A local average in the Ising antiferromagnet in a field on the medial bow-tie lattice

The infinite medial bow-tie lattice has sites A to E in each cell (x,y). The bonds are A–B, A–C, A–D(0,−1), A–E(0,−1), B–C, B–C(−1,0), B–D, C–E, D–E, D–E(−1,0) and their translates, where a bare letter means cell 0. Each site has a spin + or −, and δᵢⱼ is 1 for equal spins and 0 otherwise, while uᵢ is 1 for + and 0 for −. The Boltzmann weight has a factor (3/5)^δᵢⱼ for each bond and 2^uᵢ for each site. Up to a shift of the energy's zero, that is H = −ΣJσᵢσⱼ − hΣσᵢ with βJ = −0.255 and βh = 0.347. Bound ⟨uᵢ⟩ on site A, averaged over the lattice's symmetries, in any periodic Gibbs state.

Bounds are rounded outwards (lower ones down, upper ones up), and the gaps between them come from the printed numbers.

Averaging over lattice symmetries keeps a state Gibbs. In a Gibbs state any finite set of free sites has Boltzmann probabilities given its boundary (the Dobrushin–Lanford–Ruelle equations), but the boundary's distribution is unknown. So any quantity's average lies between its least and greatest conditional mean, and terms that average to zero by symmetry may be added to it first. The tables give these conditional means, with one boundary state for each distinct row of means, and in each ⟨X⟩ is the wanted average.

Let site 0 = A be free, with the boundary 1 = B, 2 = C, 3 = D(0,−1), 4 = E(0,−1). Take X = u₀.
boundary | odds +:− | X
++++ | 162:625 | 162/787
+++− | 18:25 | 18/43
++−− | 2:1 | 2/3
+−−− | 50:9 | 50/59
−−−− | 1250:81 | 1250/1331
X is least at ++++, so ⟨X⟩ ≥ 162/787. X is greatest at −−−−, so ⟨X⟩ ≤ 1250/1331.

Let sites 0 = A and 1 = B be free, with the boundary 2 = C, 3 = D(0,−1), 4 = E(0,−1), 5 = C(−1,0), 6 = D. Take X = u₀, Y = δ₀₁, V = (δ₀₂ + δ₀₃ + δ₀₄)/3 and W = δ₀₂. By symmetry ⟨Y⟩ = ⟨V⟩ and ⟨Y⟩ = ⟨W⟩.
boundary | odds ++:+−:−+:−− | X | Y | V | W | X + (5/3)(Y − V) − (1/10)(Y − W) | X − (1/2)(Y − V) + (1/7)(Y − W)
+++++ | 2916:11250:11250:15625 | 0.3452 | 0.4518 | 0.3452 | 0.3452 | 0.512 | 0.307
++++− | 324:450:1250:625 | 258/883 | 0.3582 | 258/883 | 258/883 | 0.396 | 0.269
+++−− | 324:162:1250:225 | 0.247833 | 0.279959 | 0.247833 | 0.247833 | 0.29816 | 0.236
++−++ | 324:1250:450:625 | 0.594 | 0.358 | 0.531 | 0.594 | 0.329 | 0.647
++−+− | 36:50:50:25 | 86/161 | 61/161 | 247/483 | 86/161 | 0.329 | 0.578
++−−− | 36:18:50:9 | 54/113 | 45/113 | 167/339 | 54/113 | 0.329 | 0.514
+−−++ | 324:1250:162:225 | 0.8027 | 0.2800 | 0.3991 | 0.8027 | 0.656 | 0.788
+−−+− | 36:50:18:9 | 86/113 | 45/113 | 140/339 | 86/113 | 0.773 | 0.717
+−−−− | 100:50:50:9 | 150/209 | 109/209 | 268/627 | 150/209 | 0.894 | 0.643
−++++ | 36:50:50:25 | 86/161 | 61/161 | 247/483 | 75/161 | 0.322 | 0.588
−+++− | 36:18:50:9 | 54/113 | 45/113 | 167/339 | 59/113 | 0.333 | 0.507
−++−− | 900:162:1250:81 | 0.444 | 0.410 | 0.481 | 0.556 | 0.340 | 0.459
−+−++ | 36:50:18:9 | 86/113 | 45/113 | 140/339 | 27/113 | 0.721 | 3755/4746
−+−+− | 100:50:50:9 | 150/209 | 109/209 | 268/627 | 59/209 | 0.851 | 0.705
−+−−− | 2500:450:1250:81 | 0.689 | 0.603 | 0.437 | 0.311 | 0.936 | 0.648
−−−++ | 900:1250:162:81 | 0.8985 | 0.4099 | 0.1015 | 0.1015 | 1.382 | 0.788
−−−+− | 2500:1250:450:81 | 0.876 | 0.603 | 0.124 | 0.124 | 1.626 | 0.705
−−−−− | 62500:11250:11250:729 | 0.8603 | 0.7375 | 0.1397 | 0.1397 | 1.797 | 0.647
X + (5/3)(Y − V) − (1/10)(Y − W) is least at +++−−, so ⟨X⟩ ≥ 0.2981. X − (1/2)(Y − V) + (1/7)(Y − W) is greatest at −+−++, so ⟨X⟩ ≤ 3755/4746.

Let sites 0 = A, 1 = B and 2 = C be free, with the boundary 3 = D(0,−1), 4 = E(0,−1), 5 = C(−1,0), 6 = D, 7 = B(1,0), 8 = E. Take X = u₀, Y = (u₁ + u₂)/2, V = (u₃ + u₄)/2 and W = (u₃ + u₄ + u₅ + u₆ + u₇ + u₈)/6. By symmetry ⟨Y⟩ = ⟨V⟩ and ⟨Y⟩ = ⟨W⟩.
boundary | X | Y | V | W | X − (4/7)(Y − V) + (19/56)(Y − W) | X − (7/11)(Y − V) + (4/11)(Y − W)
++++++ | 0.4493 | 0.4493 | 1 | 1 | 0.577 | 0.5995
+++++− | 0.403 | 0.548 | 1 | 5/6 | 0.564 | 0.587
++++−− | 0.371 | 0.617 | 1 | 2/3 | 0.573 | 0.597
+++−+− | 0.357 | 0.652 | 1 | 2/3 | 0.551 | 0.573
+++−−− | 0.3221 | 0.7300 | 1 | 1/2 | 0.554 | 0.578
++−−−− | 0.283 | 0.820 | 1 | 1/3 | 0.551 | 0.575
+−++++ | 0.694 | 0.403 | 1/2 | 5/6 | 0.603 | 0.599
+−+++− | 0.652 | 0.504 | 1/2 | 2/3 | 0.595 | 0.590
+−++−− | 0.621 | 0.581 | 1/2 | 1/2 | 0.602 | 0.599
+−+−+− | 322/531 | 322/531 | 1/2 | 1/2 | 0.582 | 0.577
+−+−−− | 0.569 | 0.690 | 1/2 | 1/3 | 0.581 | 0.578
+−−−−− | 0.523 | 0.786 | 1/2 | 1/6 | 0.570 | 0.566
−−++++ | 0.86290 | 0.37108 | 0 | 2/3 | 0.55057 | 0.519
−−+++− | 0.8390 | 0.4716 | 0 | 1/2 | 0.560 | 0.529
−−++−− | 0.820 | 0.552 | 0 | 1/3 | 0.579 | 0.548
−−+−+− | 0.8106 | 0.5689 | 0 | 1/3 | 0.565 | 0.534
−−+−−− | 0.7857 | 0.6544 | 0 | 1/6 | 0.577 | 0.547
−−−−−− | 0.753 | 0.753 | 0 | 0 | 0.578 | 0.548
X − (4/7)(Y − V) + (19/56)(Y − W) is least at −−++++, so ⟨X⟩ ≥ 0.5505. X − (7/11)(Y − V) + (4/11)(Y − W) is greatest at ++++++, so ⟨X⟩ ≤ 0.5995.

Using every such identity gives a linear program for the boundary states' probabilities. Each row below adds one set of free sites, which replaces any that it contains. Gaps are relative to |⟨uᵢ⟩ − 1/2|, the distance from random states, which is 0.0804 at the last row's midpoint.
region added | unknowns | ⟨uᵢ⟩ ≥ | ⟨uᵢ⟩ ≤ | gap | time
each single site | 23 | 0.549 | 0.611 | 77% | 0.01 s
A, B | 32 | 0.564 | 0.606 | 52% | 0.01 s
B, C | 52 | 0.569 | 0.594 | 31% | 0.03 s
C(−1,0), B | 88 | 0.570 | 0.590 | 25% | 0.04 s
A, B, C | 72 | 0.570 | 0.587 | 21% | 0.02 s
D(0,−1), A, B | 108 | 0.572 | 0.587 | 19% | 0.04 s
B, C, D, E | 132 | 0.574 | 0.586 | 15% | 0.06 s
B(0,−1), C(0,−1), D(0,−1), E(0,−1), A | 144 | 0.5757 | 0.5839 | 10% | 0.07 s
A, B, C, D, E, A(0,1) | 148 | 0.5760 | 0.5838 | 9.7% | 0.07 s
B, C, D, E, B(1,0), C(1,0), D(1,0) | 368 | 0.5780 | 0.5828 | 6.0% | 0.9 s

In row 9, the range is [0.3356, 0.8369] from one region and its own symmetries alone, [0.5558, 0.5902] with identities between single sites and [0.5755, 0.5840] with those between pairs. Using translations as the only lattice symmetry gives [0.5758, 0.5839]. With the weight (3/5)^(δᵢⱼ) changed to w^(δᵢⱼ), row 9 gives [0.5052, 0.6226] at w = 1/4, [0.5447, 0.5884] at w = 2/5, [0.6038, 0.6054] at w = 3/4 and [0.6223, 0.6228] at w = 5/6.